Free energy of the spin-½ anisotropic XY antiferromagnet in a field on the bilayer Lieb lattice at T = 6

The infinite bilayer Lieb lattice has sites A to F in each cell (x,y). The bonds are A–B, A–C, A–C(−1,0), A–E, A–E(0,−1), B–D, B–D(−1,0), B–F, B–F(0,−1), C–D, E–F and their translates, where a bare letter means cell 0. Each site has Pauli matrices X, Y, Z, and H is the sum of 2 XᵢXⱼ + YᵢYⱼ over bonds and −3 Zᵢ over sites. Bound f = −T ln tr e^(−H/T) per site.

Bounds are rounded outwards (lower ones down, upper ones up). Gaps and their scale Δ come from the printed numbers, and Δ is rounded up.

Cover the lattice with copies of a tile of N sites. The product of their Gibbs states gives Nf ≤ −T ln tr e^(−H_tile/T) + ⟨cut bonds⟩ (Gibbs–Bogoliubov). For a lower bound, put bonds related by H's symmetries in one class, and divide each coupling in the tile by the share of its class that the tiles keep. H is then the mean of that tiling's symmetric images, and as f is concave in H, Nf is at least the scaled tile's free energy.

The tile 1 = A, 2 = B, 3 = C, 4 = D, 5 = E, 6 = F has the trace e^(3.35) + e^(3.30) + e^(2.81) + e^(2.55) + e^(2.24) + … ≈ 196.5, and the cut bonds average zero, so f ≤ −5.2806. Scaling 1–3, 2–4, 1–5, 2–6 by 2 makes the trace e^(4.45) + e^(4.39) + e^(3.26) + e^(3.09) + e^(2.99) + … ≈ 384.15, so f ≥ −5.9511.

Now order the sites by y, then x, then letter. Give each a shield, a few earlier sites, and let h be its bonds to earlier sites plus its field. By strong subadditivity, f is at least the mean over sites of ⟨h⟩ − T[S(site and shield) − S(shield)]. Each term alone is at least −T ln λmax(R), where R is e^(−h/T) traced over the site.
A has the earlier neighbours C(−1,0), E(0,−1), and R has eigenvalues 2.255, 2.372, 2.744, 2.861. Its shield then grows by D(−1,0), F(0,−1).
B has the earlier neighbours A, D(−1,0), F(0,−1), and R has eigenvalues 2.383 (×2), 2.422 (×2), 2.530, 2.623, 3.498, 3.514. Its shield then grows by F(1,−1).
C has the earlier neighbour A, and R has eigenvalues 2.383, 2.422. Its shield then grows by E(1,−1), B, F(1,−1).
D has the earlier neighbours C, B, and R has eigenvalues 2.255, 2.372, 2.744, 2.861. Its shield then grows by F(1,−1), E(1,−1).
E has the earlier neighbour A, and R has eigenvalues 2.383, 2.422. Its shield then grows by B, E(−1,0), F(−1,0).
F has the earlier neighbours E, B, and R has eigenvalues 2.255, 2.372, 2.744, 2.861. Its shield then grows by F(−1,0), E(−1,0).
So −ln(2.861 × 3.514 × 2.422 × 2.861 × 2.422 × 2.861) gives f ≥ −6.18. The Markov entropy decomposition instead minimizes that mean over density matrices that agree wherever their images under H's symmetries overlap, with shields grown to k sites. Its gap to the best tiling's f ≤ −5.2806 is given relative to Δ = 1.41, the most that the best lower bound lets f lie below −T ln 2.
k | unknown averages | f ≥ | gap/Δ | time
1 | 56 | −5.8327 | 39% | 0.5 s
2 | 66 | −5.6265 | 25% | 0.3 s
3 | 246 | −5.5917 | 22% | 0.8 s
4 | 922 | −5.5593 | 20% | 3 s

These are some uncertified averages in the density matrices that attain those bounds.
average | k = 1 | k = 2 | k = 4
⟨XX⟩ on A, B | −0.473 | −0.480 | −0.411
⟨YY⟩ on A, B | −0.106 | −0.132 | −0.106
⟨XX⟩ on A, C | −0.460 | −0.392 | −0.347
⟨YY⟩ on A, C | −0.108 | −0.120 | −0.113
⟨XX⟩ on C, D | −0.457 | −0.372 | −0.346
⟨YY⟩ on C, D | −0.102 | −0.125 | −0.119
⟨Z⟩ on A | 0.324 | 0.337 | 0.346
⟨Z⟩ on C | 0.364 | 0.387 | 0.392
⟨XX⟩ on C(−1,0), E(0,−1) | 0.800 | 0.375 | 0.231

With translations as the only lattice symmetry, k = 3 gives −5.6622. For comparison, the high-temperature series −T ln 2 − (109/12)T⁻¹ + (349/8)T⁻³ is no bound. It is set beside the bounds on f here.
T | k = 3 ≥ | tiles ≤ | series
24 | −17.014 | −16.942 | −17.011
12 | −9.066 | −8.919 | −9.049
6 | −5.592 | −5.280 | −5.471
3 | −4.529 | −3.916 | −3.491
3/2 | −4.399 | −3.526 | 5.831